The one-dimensional soft-Coulomb model of [Be–H–H]³⁺

Three electrons on a continuous line repel by w(r) = 1/√(r² + 0.25), in atomic units. Fixed nuclei of charges 4, 1 and 1 at x = −2.25, −0.25 and 2.25 attract each with v(x) = −4/√((x + 2.25)² + 0.25) − 1/√((x + 0.25)² + 0.25) − 1/√((x − 2.25)² + 0.25). E is the lowest quartet. Nuclear repulsion is not included.

Bounds, including those on v, orbital energies and Onsager's cost, are rounded outwards (lower ones down, upper ones up). Gaps and the percentage recovered come from the printed numbers.

Cutting the line at ±9 with Neumann conditions can only lower E, and v ≥ −0.794 outside. With one, two or three electrons out there, their repulsion dropped and the rest bounded as below, the energy is at least −9.965 − 0.794 = −10.759, −6.669 − 2 × 0.794 = −8.257 or −3 × 0.794 = −2.382. So a lower bound for |x| < 9 holds on the whole line, up to −10.759.

At the nuclei, v(−2.25) = −8 − 1/√4.25 − 1/√20.5 = −8.706, v(−0.25) = −4/√4.25 − 2 − 1/√6.5 = −4.333 and v(2.25) = −4/√20.5 − 1/√6.5 − 2 = −3.276. Inside the cuts, orbitals 1 to 6 have energies of at least −6.669, −4.081, −3.191, −2.552, −2.112, −1.541. Dropping w gives E ≥ −6.669 − 4.081 − 3.191 = −13.941.

Onsager: w is positive definite, so the three electrons with countercharges 1.3, 0.7 and 0.4 at −2.25, −0.25 and 2.25 have energy ≥ 0, self-terms included. In place of their repulsion, v becomes −2.7/√((x + 2.25)² + 0.25) − 0.3/√((x + 0.25)² + 0.25) − 0.6/√((x − 2.25)² + 0.25), at a cost of ½(3 + 1.3² + 0.7² + 0.4²)w(0) + 0.91w(2) + 0.28w(2.5) + 0.52w(4.5) ≤ 6.007. The new levels inside the cuts give E ≥ −4.082 − 2.120 − 1.521 − 6.007 = −13.730, recovering 11% of w's effect (about 1.89).

A preliminary trial state gives E ≤ −12.04. Bazley's inequality w ≥ P[P(w + c)⁻¹P]⁻¹P − c holds for any projection P and shift c > 0. If P keeps the orbital products with energy under the cutoff −12.04 + 3c, all others stay at or above −12.04, and a finite matrix gives the bound. Projected singly, the pairs in the orbitals (1,2,3), even or odd under exchange, would trade means for harmonic means:
pair | number | ⟨w⟩ | 1/⟨1/(w + 0.02)⟩ − 0.02
(1,2) odd | 1 | 0.985 − 0.144 ≈ 0.841 | 0.722
(1,3) odd | 1 | 0.740 − 0.069 ≈ 0.671 | 0.539
(2,3) odd | 1 | 0.821 − 0.253 ≈ 0.568 | 0.454
First order is about −13.941 + 0.841 + 0.671 + 0.568 ≈ −11.861. The cutoff −11.98 keeps five quartets and gives −12.157. The best trial state's main configurations in the first eight orbitals have these uncertified weights.
orbitals | energy | in that matrix's lowest state | in the best trial state
(1,2,3) | −6.669 − 4.081 − 3.191 = −13.941 | 0.7851 | 0.6549
(1,2,4) | −6.669 − 4.081 − 2.552 = −13.302 | 0.2006 | 0.3019
(1,2,5) | −6.669 − 4.081 − 2.112 = −12.862 | 0.0118 | 0.0258
(1,3,5) | −6.669 − 3.191 − 2.112 = −11.972 | left out | 0.0113
(2,3,4) | −4.081 − 3.191 − 2.552 = −9.824 | left out | 0.0014
(1,2,6) | −6.669 − 4.081 − 1.541 = −12.291 | 0.0014 | 0.0011
(1,3,4) | −6.669 − 3.191 − 2.552 = −12.412 | 0.0010 | 0.0011
all others | – | 0.0001 | 0.0025

Rayleigh–Ritz with walls at ±9 gives upper bounds, and gaps are relative to w's effect, 1.89.
c | cutoff | Neumann states | lower | upper | gap
0.02 | −11.98 | 5 | −12.16 | −12.01 | 7.9%
0.3 | −11.14 | 13 | −12.111 | −12.036 | 4.0%
1 | −9.04 | 45 | −12.069 | −12.044 | 1.3%
2 | −6.04 | 164 | −12.0549 | −12.0478 | 0.38%
3 | −3.04 | 429 | −12.0517 | −12.0489 | 0.15%
5 | 2.96 | 1461 | −12.05018 | −12.04948 | 0.037%
With fewer states, Neumann cuts at ±4 give −12.152 inside but only −12.614 outside, and walls there give −11.959. Neumann cuts at ±6 give −12.053 inside and −11.317 outside, and walls there give −12.048. Altogether −12.05018 ≤ E ≤ −12.04948.

Moving the three nuclei gives:
spacings | nuclear repulsion | that plus E
1, 1.5 | 4w(1) + w(1.5) + 4w(2.5) = 5.7791 | [−7.8936, −7.8896]
1.5, 2 | 4w(1.5) + w(2) + 4w(3.5) = 4.1463 | [−8.6188, −8.6158]
2, 2.5 | 4w(2) + w(2.5) + 4w(4.5) = 3.215969 | [−8.83422, −8.83351]
2.5, 3 | 4w(2.5) + w(3) + 4w(5.5) = 2.6220 | [−8.9313, −8.9282]
3.5, 4 | 4w(3.5) + w(4) + 4w(7.5) = 1.9116 | [−9.0499, −9.0425]
The total falls at each step outwards.